What an optimal T2′ certificate looks like

Example 1: H₂N···H···PH₂ with H1 2.30 Å from N and 1.39 Å from P (doublet), in 6-31G

The reacting complex H₂N···H···PH₂, with H1 2.30 Å from N and 1.39 Å from P, in a straight line. Its nuclei are fixed at these points, in Å:
H1 −0.027 0.012 −0.092
N 0.121 0.006 −2.387
H3 −0.419 0.79 −2.732
H4 −0.322 −0.841 −2.721
P −0.116 0.016 1.295
H6 0.684 −1.111 1.405
H7 0.972 0.867 1.418
We keep 15 electrons in 26 localized ROHF/6-31G orbitals of the doublet, and freeze 12 core electrons. Filled in Hartree–Fock: 1 = σ(H1–P), 2 = sp(N), 3 = σ(N–H3), 4 = σ(N–H4), 5 = sp(P), 6 = σ(P–H6), 7 = σ(P–H7). Half filled: 8 = p(N). Empty: 9 = σ*(H1–P), 10 = σ*(N–H3), 11 = σ*(N–H4), 12 = σ*(P–H6), 13 = σ*(P–H7). Outer (empty, and beyond the valence shells): 14 = s on H1; 15–18 = s, px, py, pz on N; 19 = s on H3; 20 = s on H4; 21–24 = s, px, py, pz on P; 25 = s on H6; 26 = s on H7.

H is the Hamiltonian in these orbitals, defined by its integrals rounded to doubles, and E₀ is its lowest doublet energy, in this finite basis and not the continuum. Energies are in millihartree, measured from the Hartree–Fock energy, rounded to −397.92328 hartree. Hartree–Fock means the solution that our iterations reach, which need not be the lowest. Bounds are proved, rounding errors included, and other numbers are only computed. The bounds are rounded outwards, and the windows between them come from the printed numbers. A solve can stop short of its optimum, usually by under 0.1 millihartree, so two solves of the same program can differ slightly.

A lower bound L comes from a semidefinite program that writes H − L as a sum of squares, plus terms that vanish at this electron number and spin. The P, Q and G conditions supply the squares O†O in which O is a sum of terms a_p a_q (P), of terms a†_p a†_q (Q), or of terms a†_p a_q and a constant (G). The T2′ condition supplies (C + u)†(C + u) + (C + v)(C + v)†, whose three-body parts cancel. Here C is a sum of cubic terms a†_p a_q a_r, and u and v are sums of single annihilators. We take the state with S_z = S, and use the terms of T2′ that change S_z by ½. The dual program minimizes the energy over one- and two-electron density matrices that give the vanishing terms a zero mean and no allowed square a negative one. No real state need have these relaxed density matrices. A square's mean is a quadratic form in its coefficients, so each condition says that this form's matrix has no negative eigenvalue. To write it, we normal-order the terms with respect to Hartree–Fock, and count distinct products of spin-orbital operators as orthonormal.

An upper bound comes from a trial state, for which we try two or more choices of orbitals and starting point, suggested by a rough solve with T2′, and keep the most promising. Apart from the bound, we compute the state's second-order perturbation correction, from a random sample of its terms if there are too many to sum. After the rough solve, each solve starts near the trial state's density matrices or from an earlier solution, so a relaxed value that hardly affects the lower bound can stay too close to the trial state's.

A selected-CI trial state of about 1 million determinants in localized orbitals gives E₀ ≤ −187.8, and second-order perturbation theory would lower its energy by 0.62. P, Q and G give E₀ ≥ −231.0, so the window between the bounds is 43.2 wide. Adding T2′ gives E₀ ≥ −189.4, a window of 1.6.

Where the energy is. The pair energy of two occupied orbitals is the mean of the terms of H that move an electron from each into the empty orbitals.
pair (a selection) | in the trial state | relaxed, with P, Q and G | relaxed, with T2′ too
1,1: σ(H1–P), σ(H1–P) | −16.8 | −19.7 | −16.9
2,2: sp(N), sp(N) | −11.0 | −15.0 | −11.1
2,4: sp(N), σ(N–H4) | −9.2 | −10.1 | −9.4
2,8: sp(N), p(N) | −6.7 | −7.8 | −6.7
3,4: σ(N–H3), σ(N–H4) | −9.1 | −10.2 | −9.3
4,4: σ(N–H4), σ(N–H4) | −19.3 | −23.1 | −19.4
5,5: sp(P), sp(P) | −9.0 | −12.6 | −9.1
7,7: σ(P–H7), σ(P–H7) | −17.2 | −19.9 | −17.3

Where the slack is. The certificate isn't unique, since a conserved quantity such as N̂ times an annihilator can be moved between C and u and v. We move all of those out of C, which makes its coefficients traceless. A block's weight is the sum of its squared coefficients, its rank counts its orthogonal squares that weigh over 1 millihartree, and its slack is the mean of its squares in the trial state. The slacks add up to the window, apart from rounding. With T2′, the ranks can depend on how many squares our solver starts with, and need not be what the optimum requires. With P, Q and G alone:
block | rank | weight | slack
same-spin P | 233 | 13000 | 2.92
opposite-spin P | 283 | 19000 | 6.05
same-spin Q | 3 | 100 | 0.25
opposite-spin Q | 21 | 1900 | 3.84
spin-conserving G | 205 | 28000 | 23.98
spin-flip G | 143 | 9500 | 5.99
With T2′:
block | rank | weight | slack
same-spin P | 87 | 2000 | 0.00
opposite-spin P | 105 | 6500 | 0.03
same-spin Q | 0 | under 1 | 0.00
opposite-spin Q | 2 | 170 | 0.02
spin-conserving G | 25 | 1400 | 0.17
spin-flip G | 20 | 350 | 0.01
T2′ | 58 | 33000 | 1.26

Dressed annihilators. The Hartree–Fock state is annihilated by a_s if s is empty and by a†_s if s is filled. So call a_s the leading term of s, in u if s is empty and in v if it is filled. Let Z be the Gram matrix of the T2′ squares' coefficients, and let W be its block on the leading terms. Column s of Z W⁻¹ defines a square τ_s with the coefficient 1 on the leading term of s and 0 on the other leading terms. Here W is nearly singular, so in forming the τ_s we don't count the leading term of 8↓. With no repulsion, W could be f − μ on the empty orbitals and μ − f on the filled ones, for the Fock matrix f and a Fermi level μ. The table compares them, for the valence orbitals and one outer orbital of each type. It then gives, in thousandths, the trial state's mean of the leading term's square alone (n_s or 1 − n_s, for one spin), its mean of τ_s, and the mean of τ_s at the relaxed density matrices of P, Q and G, where a negative value is a violation. We start the solver with each W_ss near |f_ss − μ|. We stop it once the bound has settled, so a W_ss that hardly affects the bound can still be well off its optimal value.
orbital (a selection) | f_ss | W_ss | leading term alone | τ_s | τ_s, relaxed
1↑ σ(H1–P) | −610 | 371 | 15.1 | 0.13 | −6.3
1↓ σ(H1–P) | −606 | 266 | 15.5 | 0.19 | −6.0
2↑ sp(N) | −620 | 361 | 10.0 | 0.16 | −3.6
2↓ sp(N) | −540 | 140 | 12.2 | 0.46 | 4.8
3↑ σ(N–H3) | −860 | 582 | 13.2 | 0.09 | −4.3
3↓ σ(N–H3) | −813 | 424 | 15.3 | 0.13 | −5.6
4↑ σ(N–H4) | −860 | 582 | 13.2 | 0.09 | −4.3
4↓ σ(N–H4) | −813 | 424 | 15.3 | 0.13 | −5.6
5↑ sp(P) | −450 | 221 | 13.2 | 0.23 | −5.4
5↓ sp(P) | −450 | 121 | 13.5 | 0.43 | 1.5
6↑ σ(P–H6) | −607 | 376 | 15.2 | 0.11 | −5.6
6↓ σ(P–H6) | −607 | 271 | 15.2 | 0.14 | −5.6
7↑ σ(P–H7) | −607 | 376 | 15.2 | 0.11 | −5.6
7↓ σ(P–H7) | −606 | 271 | 15.3 | 0.14 | −5.6
8↑ p(N) | −510 | 228 | 10.7 | 0.12 | −5.1
8↓ p(N) | 161 | 16 | 4.7 | – | –
9↑ σ*(H1–P) | 420 | 267 | 15.7 | 0.17 | −7.5
9↓ σ*(H1–P) | 425 | 373 | 15.5 | 0.11 | −5.5
10↑ σ*(N–H3) | 559 | 371 | 13.2 | 0.11 | −2.8
10↓ σ*(N–H3) | 584 | 482 | 12.4 | 0.07 | −2.0
11↑ σ*(N–H4) | 559 | 370 | 13.2 | 0.11 | −2.9
11↓ σ*(N–H4) | 584 | 482 | 12.4 | 0.07 | −2.0
12↑ σ*(P–H6) | 402 | 259 | 15.2 | 0.13 | −5.2
12↓ σ*(P–H6) | 403 | 363 | 15.2 | 0.09 | −4.9
13↑ σ*(P–H7) | 403 | 260 | 15.2 | 0.13 | −5.1
13↓ σ*(P–H7) | 403 | 363 | 15.2 | 0.09 | −4.8
14↑ outer s(H1) | 1203 | 1009 | 1.4 | 0.03 | −0.6
15↑ outer s(N) | 1321 | 1089 | 2.8 | 0.03 | −0.4
16↑ outer px(N) | 934 | 736 | 6.3 | 0.05 | −1.0
21↑ outer s(P) | 564 | 439 | 2.1 | 0.03 | 0.1
22↑ outer px(P) | 458 | 350 | 3.5 | 0.05 | −0.6

Off the diagonal, for spin up:
orbitals (a selection) | f_st | W_st
3,4 (occupied) | −192 | 169
2,3 (occupied) | −187 | 172
1,5 (occupied) | −105 | 93
5,7 (occupied) | −104 | 94
11,20 (empty) | 390 | 336
12,25 (empty) | 327 | 274
9,14 (empty) | −321 | −272
14,15 (empty) | −163 | −145

Double excitations. If the state has the amplitude t on the excitation i↑ j↓ → a↑ b↓, then to first order τ_a needs the term −t a†_b↓ a_j↓ a_i↑ and τ_i the term t a†_j↓ a_b↓ a_a↑, in order to vanish on it. First-order perturbation theory with the diagonal of f gives t = −(ai|bj)/Δ, where Δ = f_aa + f_bb − f_ii − f_jj. The trial state's counterpart is ⟨a†_a↑ a†_b↓ a_j↓ a_i↑⟩.
i,j → a,b (a selection) | (ai|bj) | Δ | first-order t | trial state | coefficient in τ_a | in τ_i
1,1 → 9,9: σ(H1–P), σ(H1–P) → σ*(H1–P), σ*(H1–P) | 135 | 2061 | −0.066 | −0.096 | 0.091 | −0.094
1,1 → 14,14: σ(H1–P), σ(H1–P) → outer s(H1), outer s(H1) | 72 | 3627 | −0.020 | −0.021 | 0.020 | −0.016
1,5 → 9,9: σ(H1–P), sp(P) → σ*(H1–P), σ*(H1–P) | −12 | 1905 | 0.006 | 0.021 | −0.021 | 0.020
2,2 → 15,16: sp(N), sp(N) → outer s(N), outer px(N) | 56 | 3470 | −0.016 | −0.021 | 0.022 | −0.010
2,2 → 16,15: sp(N), sp(N) → outer px(N), outer s(N) | 56 | 3451 | −0.016 | −0.021 | 0.018 | −0.015
2,2 → 16,16: sp(N), sp(N) → outer px(N), outer px(N) | 67 | 3083 | −0.022 | −0.028 | 0.028 | −0.022
4,3 → 11,10: σ(N–H4), σ(N–H3) → σ*(N–H4), σ*(N–H3) | 58 | 2816 | −0.021 | −0.022 | 0.015 | −0.020
4,4 → 11,11: σ(N–H4), σ(N–H4) → σ*(N–H4), σ*(N–H4) | 173 | 2816 | −0.061 | −0.083 | 0.068 | −0.078
4,4 → 20,20: σ(N–H4), σ(N–H4) → outer s(H4), outer s(H4) | 74 | 3380 | −0.022 | −0.023 | 0.026 | −0.019
5,5 → 9,9: sp(P), sp(P) → σ*(H1–P), σ*(H1–P) | 37 | 1745 | −0.021 | −0.031 | 0.031 | −0.041
5,5 → 12,12: sp(P), sp(P) → σ*(P–H6), σ*(P–H6) | 39 | 1705 | −0.023 | −0.034 | 0.035 | −0.046
5,5 → 13,13: sp(P), sp(P) → σ*(P–H7), σ*(P–H7) | 38 | 1706 | −0.022 | −0.034 | 0.035 | −0.046
5,5 → 22,22: sp(P), sp(P) → outer px(P), outer px(P) | 38 | 1816 | −0.021 | −0.027 | 0.027 | −0.022
6,5 → 12,12: σ(P–H6), sp(P) → σ*(P–H6), σ*(P–H6) | −12 | 1862 | 0.006 | 0.022 | −0.020 | 0.023
6,6 → 25,25: σ(P–H6), σ(P–H6) → outer s(H6), outer s(H6) | 76 | 3216 | −0.024 | −0.025 | 0.024 | −0.017
7,7 → 13,13: σ(P–H7), σ(P–H7) → σ*(P–H7), σ*(P–H7) | 134 | 2019 | −0.066 | −0.097 | 0.084 | −0.100
7,7 → 26,26: σ(P–H7), σ(P–H7) → outer s(H7), outer s(H7) | 76 | 3217 | −0.024 | −0.025 | 0.024 | −0.017
8,4 → 11,8: p(N), σ(N–H4) → σ*(N–H4), p(N) | 29 | 2043 | −0.014 | −0.033 | 0.029 | −0.031
8,4 → 18,11: p(N), σ(N–H4) → outer pz(N), σ*(N–H4) | 68 | 2896 | −0.023 | −0.026 | 0.028 | −0.024

Other terms. These are the largest coefficients of a†_p↓ a_q↓ a_r↑ in some of the τ_s for spin up. Before each we give the integral (sr|pq), to which its product with a†_s contributes.

τ_1, led by σ(H1–P):
p,q,r | (sr|pq) | coefficient
14,14,1: outer s(H1), outer s(H1), σ(H1–P) | 493 | −0.17
14,14,9: outer s(H1), outer s(H1), σ*(H1–P) | 148 | −0.15
9,14,1: σ*(H1–P), outer s(H1), σ(H1–P) | −116 | 0.13
5,5,9: sp(P), sp(P), σ*(H1–P) | −70 | 0.13
9,1,9: σ*(H1–P), σ(H1–P), σ*(H1–P) | 135 | −0.13
14,1,14: outer s(H1), σ(H1–P), outer s(H1) | 72 | −0.11
9,9,1: σ*(H1–P), σ*(H1–P), σ(H1–P) | 521 | −0.10
1,1,1: σ(H1–P), σ(H1–P), σ(H1–P) | 582 | −0.10

τ_4, led by σ(N–H4):
p,q,r | (sr|pq) | coefficient
20,11,20: outer s(H4), σ*(N–H4), outer s(H4) | −72 | 0.16
20,20,4: outer s(H4), outer s(H4), σ(N–H4) | 508 | −0.14
20,20,11: outer s(H4), outer s(H4), σ*(N–H4) | −98 | 0.13
11,11,4: σ*(N–H4), σ*(N–H4), σ(N–H4) | 676 | −0.10
4,4,4: σ(N–H4), σ(N–H4), σ(N–H4) | 758 | −0.10
11,11,11: σ*(N–H4), σ*(N–H4), σ*(N–H4) | 10 | 0.08
4,11,11: σ(N–H4), σ*(N–H4), σ*(N–H4) | 173 | −0.08
11,20,4: σ*(N–H4), outer s(H4), σ(N–H4) | 143 | −0.08

How the squares rebuild H. The term a†_s↑ a†_p↓ a_q↓ a_r↑ has the coefficient (sr|pq) in H. The T2′ squares supply it through products of a cubic term with a single operator from u or v, which can carry any of the four indices, and through products of two cubic terms. Up to rounding, the parts in each row add up to the integral.
integral (a selection) | value | single s | single r | single p | single q | two cubic terms | P | Q and G
(1,9|1,9) | 135 | 32 | 26 | 22 | 36 | 1 | 7 | 11
(2,8|2,8) | 80 | 43 | 3 | 25 | 2 | 4 | 0 | 3
(2,8|15,16) | 35 | 17 | 3 | 3 | 6 | 2 | 0 | 4
(2,15|8,18) | −55 | −6 | −20 | 0 | −17 | −4 | −1 | −8
(3,8|3,8) | 47 | 20 | 1 | 19 | 1 | 4 | 1 | 2
(4,11|4,11) | 173 | 41 | 32 | 31 | 41 | 4 | 8 | 17
(4,11|8,18) | 68 | 15 | 10 | 0 | 24 | 9 | 0 | 9
(6,25|12,25) | −77 | −13 | −30 | −1 | −27 | 2 | −8 | −1
(8,18|8,18) | 93 | 7 | 32 | 0 | 35 | 4 | 5 | 9
(8,18|11,17) | 40 | 4 | 13 | 0 | 15 | 2 | 0 | 5
(9,14|9,14) | 90 | −1 | 24 | −1 | 21 | −1 | 48 | 0
(10,19|10,19) | 88 | −4 | 18 | −1 | 13 | −8 | 71 | 0

Example 2: the radical AlClH₂P (SMILES [PH2][Al][Cl]) with its P–Al bond stretched to 3.15 Å, in 6-31G*

The definitions and methods carry over from above, with every symbol now referring to this example.

The radical AlClH₂P (SMILES [PH2][Al][Cl]), with its P–Al bond stretched from 2.39 to 3.15 Å. Its nuclei are fixed at these points, in Å:
P 0.135 0.518 −2.421
Al −0.02 −0.882 0.396
Cl −0.01 0.187 2.134
H4 −1.1 1.11 −2.133
H5 −0.485 −0.599 −2.983
We keep 17 electrons in 43 localized ROHF/6-31G* orbitals of the doublet, and freeze 30 core electrons. Filled in Hartree–Fock: 1 = sp(P), 2 = σ(P–H4), 3 = σ(P–H5), 4 = s(Al), 5 = σ(Al–Cl), 6 = sp(Cl), 7 = p(Cl), 8 = p′(Cl). Half filled: 9 = σ*(P–Al). Empty: 10 = σ*(P–H4), 11 = σ*(P–H5), 12 = p(Al), 13 = p′(Al), 14 = σ*(Al–Cl). Outer (empty, and beyond the valence shells): 15–23 = s, px, py, pz, dxy, dyz, dz², dxz, dx²−y² on P; 24–32 = s, px, py, pz, dxy, dyz, dz², dxz, dx²−y² on Al; 33–41 = s, px, py, pz, dxy, dyz, dz², dxz, dx²−y² on Cl; 42 = s on H4; 43 = s on H5.

Energies are in millihartree, measured from the Hartree–Fock energy, rounded to −1043.28301 hartree.

A selected-CI trial state of about 500,000 determinants in localized orbitals gives E₀ ≤ −304.9, and second-order perturbation theory would lower its energy by 19.9. P, Q and G give E₀ ≥ −420.9, so the window between the bounds is 116.0 wide. Adding T2′ gives E₀ ≥ −328.2, a window of 23.3.

Where the energy is.
pair (a selection) | in the trial state | relaxed, with P, Q and G | relaxed, with T2′ too
1,1: sp(P), sp(P) | −16.5 | −24.0 | −18.0
2,2: σ(P–H4), σ(P–H4) | −18.3 | −24.3 | −19.5
3,3: σ(P–H5), σ(P–H5) | −18.3 | −24.4 | −19.5
4,4: s(Al), s(Al) | −21.6 | −24.7 | −22.3
6,6: sp(Cl), sp(Cl) | −13.2 | −22.4 | −14.5
6,8: sp(Cl), p′(Cl) | −15.2 | −21.5 | −17.2
7,8: p(Cl), p′(Cl) | −20.0 | −25.3 | −22.1

Where the slack is. With P, Q and G alone:
block | rank | weight | slack
same-spin P | 830 | 39000 | 9.59
opposite-spin P | 971 | 50000 | 24.70
same-spin Q | 0 | under 1 | 0.00
opposite-spin Q | 18 | 1700 | 7.15
spin-conserving G | 401 | 46000 | 61.62
spin-flip G | 277 | 12000 | 12.77
With T2′:
block | rank | weight | slack
same-spin P | 237 | 5200 | 0.03
opposite-spin P | 276 | 14000 | 0.62
same-spin Q | 0 | under 1 | 0.00
opposite-spin Q | 2 | 140 | 0.08
spin-conserving G | 26 | 2800 | 2.50
spin-flip G | 18 | 87 | 0.00
T2′ | 93 | 55000 | 19.97

Dressed annihilators. Here W is nearly singular, so in forming the τ_s we don't count the leading terms of 12↑ and 9↓.
orbital (a selection) | f_ss | W_ss | leading term alone | τ_s | τ_s, relaxed
1↑ sp(P) | −578 | 297 | 19.1 | 1.93 | −12.4
1↓ sp(P) | −515 | 185 | 24.3 | 2.71 | −7.7
2↑ σ(P–H4) | −635 | 351 | 16.4 | 1.34 | −9.5
2↓ σ(P–H4) | −616 | 274 | 16.7 | 1.44 | −9.6
3↑ σ(P–H5) | −634 | 351 | 16.2 | 1.33 | −9.4
3↓ σ(P–H5) | −616 | 275 | 16.6 | 1.45 | −9.6
4↑ s(Al) | −403 | 174 | 38.9 | 2.63 | −14.8
4↓ s(Al) | −362 | 93 | 63.0 | 6.97 | −8.7
5↑ σ(Al–Cl) | −853 | 519 | 12.5 | 1.42 | −10.6
5↓ σ(Al–Cl) | −850 | 456 | 13.7 | 2.29 | −7.7
6↑ sp(Cl) | −764 | 449 | 12.7 | 1.32 | −9.6
6↓ sp(Cl) | −763 | 384 | 13.1 | 1.88 | −7.8
7↑ p(Cl) | −475 | 201 | 16.8 | 1.82 | −10.7
7↓ p(Cl) | −473 | 136 | 17.0 | 2.23 | −9.3
8↑ p′(Cl) | −474 | 201 | 17.3 | 1.97 | −11.7
8↓ p′(Cl) | −474 | 137 | 17.1 | 2.05 | −9.3
9↑ σ*(P–Al) | −332 | 90 | 34.7 | 4.12 | 10.3
9↓ σ*(P–Al) | 20 | 15 | 29.4 | – | –
10↑ σ*(P–H4) | 380 | 277 | 15.8 | 1.01 | −4.7
10↓ σ*(P–H4) | 398 | 351 | 14.5 | 0.76 | −4.6
11↑ σ*(P–H5) | 385 | 282 | 15.5 | 1.00 | −4.8
11↓ σ*(P–H5) | 403 | 355 | 14.3 | 0.75 | −4.6
12↑ p(Al) | 63 | 6 | 20.6 | – | –
12↓ p(Al) | 72 | 84 | 20.1 | 1.86 | −6.5
13↑ p′(Al) | 94 | 42 | 36.1 | 4.57 | −17.0
13↓ p′(Al) | 122 | 114 | 19.2 | 1.61 | −6.1
14↑ σ*(Al–Cl) | 243 | 161 | 9.8 | 1.71 | −6.9
14↓ σ*(Al–Cl) | 250 | 224 | 9.2 | 1.11 | −5.2
15↑ outer s(P) | 593 | 499 | 2.1 | 0.35 | −0.9
16↑ outer px(P) | 460 | 385 | 2.7 | 0.41 | −0.3
19↑ outer dxy(P) | 1038 | 881 | 3.3 | 0.33 | −1.5
24↑ outer s(Al) | 258 | 202 | 2.2 | 0.50 | −0.2
25↑ outer px(Al) | 294 | 243 | 0.9 | 0.25 | −0.1
28↑ outer dxy(Al) | 659 | 524 | 1.1 | 0.21 | −0.6
33↑ outer s(Cl) | 801 | 665 | 2.4 | 0.32 | −0.8
34↑ outer px(Cl) | 677 | 553 | 4.5 | 0.42 | −0.6
37↑ outer dxy(Cl) | 1158 | 984 | 5.4 | 0.39 | −2.5
42↑ outer s(H4) | 998 | 860 | 1.2 | 0.17 | 0.1

Off the diagonal, for spin up:
orbitals (a selection) | f_st | W_st
5,6 (occupied) | −268 | 228
1,2 (occupied) | −140 | 119
1,3 (occupied) | −139 | 119
4,5 (occupied) | −101 | 85
11,43 (empty) | 331 | 280
10,42 (empty) | 330 | 279
29,39 (empty) | −189 | −174
33,38 (empty) | 161 | 148

Double excitations.
i,j → a,b (a selection) | (ai|bj) | Δ | first-order t | trial state | coefficient in τ_a | in τ_i
1,1 → 10,10: sp(P), sp(P) → σ*(P–H4), σ*(P–H4) | 43 | 1871 | −0.023 | −0.037 | 0.041 | −0.045
1,1 → 11,11: sp(P), sp(P) → σ*(P–H5), σ*(P–H5) | 43 | 1881 | −0.023 | −0.036 | 0.040 | −0.045
1,1 → 22,9: sp(P), sp(P) → outer dxz(P), σ*(P–Al) | 38 | 2034 | −0.019 | −0.025 | 0.028 | −0.029
2,2 → 10,10: σ(P–H4), σ(P–H4) → σ*(P–H4), σ*(P–H4) | 126 | 2029 | −0.062 | −0.087 | 0.086 | −0.083
3,3 → 11,11: σ(P–H5), σ(P–H5) → σ*(P–H5), σ*(P–H5) | 127 | 2038 | −0.062 | −0.087 | 0.087 | −0.082
4,4 → 12,12: s(Al), s(Al) → p(Al), p(Al) | 60 | 900 | −0.067 | −0.104 | – | −0.112
4,4 → 13,9: s(Al), s(Al) → p′(Al), σ*(P–Al) | 17 | 879 | −0.019 | −0.029 | 0.004 | −0.059
4,4 → 13,13: s(Al), s(Al) → p′(Al), p′(Al) | 55 | 981 | −0.056 | −0.086 | 0.107 | −0.092
4,4 → 14,14: s(Al), s(Al) → σ*(Al–Cl), σ*(Al–Cl) | 39 | 1258 | −0.031 | −0.044 | 0.062 | −0.052
5,5 → 14,14: σ(Al–Cl), σ(Al–Cl) → σ*(Al–Cl), σ*(Al–Cl) | 56 | 2196 | −0.026 | −0.028 | 0.032 | −0.030
7,7 → 38,38: p(Cl), p(Cl) → outer dyz(Cl), outer dyz(Cl) | 81 | 3437 | −0.024 | −0.027 | 0.030 | −0.022
8,8 → 34,34: p′(Cl), p′(Cl) → outer px(Cl), outer px(Cl) | 65 | 2302 | −0.028 | −0.030 | 0.035 | −0.022
8,8 → 40,40: p′(Cl), p′(Cl) → outer dxz(Cl), outer dxz(Cl) | 82 | 3287 | −0.025 | −0.028 | 0.030 | −0.023
8,8 → 41,41: p′(Cl), p′(Cl) → outer dx²−y²(Cl), outer dx²−y²(Cl) | 83 | 3277 | −0.025 | −0.028 | 0.030 | −0.022
9,1 → 20,9: σ*(P–Al), sp(P) → outer dyz(P), σ*(P–Al) | −39 | 1825 | 0.021 | 0.026 | −0.030 | 0.029
9,1 → 21,9: σ*(P–Al), sp(P) → outer dz²(P), σ*(P–Al) | 38 | 1809 | −0.021 | −0.026 | 0.030 | −0.029
9,4 → 12,12: σ*(P–Al), s(Al) → p(Al), p(Al) | −20 | 829 | 0.024 | 0.045 | – | 0.056
9,4 → 13,9: σ*(P–Al), s(Al) → p′(Al), σ*(P–Al) | −29 | 808 | 0.036 | 0.109 | −0.089 | 0.104

Other terms.

τ_2, led by σ(P–H4):
p,q,r | (sr|pq) | coefficient
42,42,2: outer s(H4), outer s(H4), σ(P–H4) | 488 | −0.25
42,42,10: outer s(H4), outer s(H4), σ*(P–H4) | −140 | 0.19
42,10,42: outer s(H4), σ*(P–H4), outer s(H4) | −75 | 0.16
10,10,2: σ*(P–H4), σ*(P–H4), σ(P–H4) | 518 | −0.14
2,2,2: σ(P–H4), σ(P–H4), σ(P–H4) | 603 | −0.14
42,2,42: outer s(H4), σ(P–H4), outer s(H4) | 74 | −0.13
10,42,2: σ*(P–H4), outer s(H4), σ(P–H4) | 121 | −0.12
42,10,10: outer s(H4), σ*(P–H4), σ*(P–H4) | −60 | 0.11

τ_3, led by σ(P–H5):
p,q,r | (sr|pq) | coefficient
43,43,3: outer s(H5), outer s(H5), σ(P–H5) | 487 | −0.25
43,43,11: outer s(H5), outer s(H5), σ*(P–H5) | −140 | 0.19
43,11,43: outer s(H5), σ*(P–H5), outer s(H5) | −75 | 0.16
11,11,3: σ*(P–H5), σ*(P–H5), σ(P–H5) | 520 | −0.14
3,3,3: σ(P–H5), σ(P–H5), σ(P–H5) | 605 | −0.14
43,3,43: outer s(H5), σ(P–H5), outer s(H5) | 73 | −0.12
11,43,3: σ*(P–H5), outer s(H5), σ(P–H5) | 121 | −0.12
43,11,11: outer s(H5), σ*(P–H5), σ*(P–H5) | −60 | 0.11

τ_7, led by p(Cl):
p,q,r | (sr|pq) | coefficient
7,7,7: p(Cl), p(Cl), p(Cl) | 498 | −0.13
35,35,7: outer py(Cl), outer py(Cl), p(Cl) | 383 | −0.13
38,38,7: outer dyz(Cl), outer dyz(Cl), p(Cl) | 540 | −0.12
41,41,7: outer dx²−y²(Cl), outer dx²−y²(Cl), p(Cl) | 527 | −0.12
37,37,7: outer dxy(Cl), outer dxy(Cl), p(Cl) | 527 | −0.12
39,39,7: outer dz²(Cl), outer dz²(Cl), p(Cl) | 523 | −0.11
38,38,13: outer dyz(Cl), outer dyz(Cl), p′(Al) | −71 | 0.11
41,41,13: outer dx²−y²(Cl), outer dx²−y²(Cl), p′(Al) | −68 | 0.11

τ_9, led by σ*(P–Al):
p,q,r | (sr|pq) | coefficient
22,22,13: outer dxz(P), outer dxz(P), p′(Al) | −75 | 0.22
21,21,13: outer dz²(P), outer dz²(P), p′(Al) | −77 | 0.22
20,20,13: outer dyz(P), outer dyz(P), p′(Al) | −76 | 0.21
23,23,13: outer dx²−y²(P), outer dx²−y²(P), p′(Al) | −69 | 0.21
19,19,13: outer dxy(P), outer dxy(P), p′(Al) | −69 | 0.21
1,1,13: sp(P), sp(P), p′(Al) | −64 | 0.20
11,11,13: σ*(P–H5), σ*(P–H5), p′(Al) | −53 | 0.19
10,10,13: σ*(P–H4), σ*(P–H4), p′(Al) | −52 | 0.19

How the squares rebuild H.
integral (a selection) | value | single s | single r | single p | single q | two cubic terms | P | Q and G
(1,9|1,9) | 63 | 29 | 2 | 20 | 2 | 5 | 2 | 3
(2,10|2,10) | 126 | 26 | 28 | 21 | 33 | 1 | 11 | 6
(2,42|10,42) | −75 | −12 | −28 | −1 | −26 | 1 | −9 | −1
(3,11|3,11) | 127 | 26 | 28 | 21 | 33 | 1 | 11 | 6
(5,8|5,8) | 65 | 17 | 7 | 16 | 6 | 0 | 1 | 19
(6,8|6,8) | 69 | 23 | 3 | 20 | 3 | −3 | 1 | 22
(6,8|41,8) | 59 | 3 | 6 | 38 | 3 | 3 | 0 | 7
(9,21|9,21) | 63 | 2 | 24 | 0 | 21 | 2 | 10 | 4
(10,42|10,42) | 86 | 2 | 16 | 1 | 18 | −2 | 51 | 0
(11,43|11,43) | 86 | 2 | 16 | 1 | 18 | −2 | 52 | 0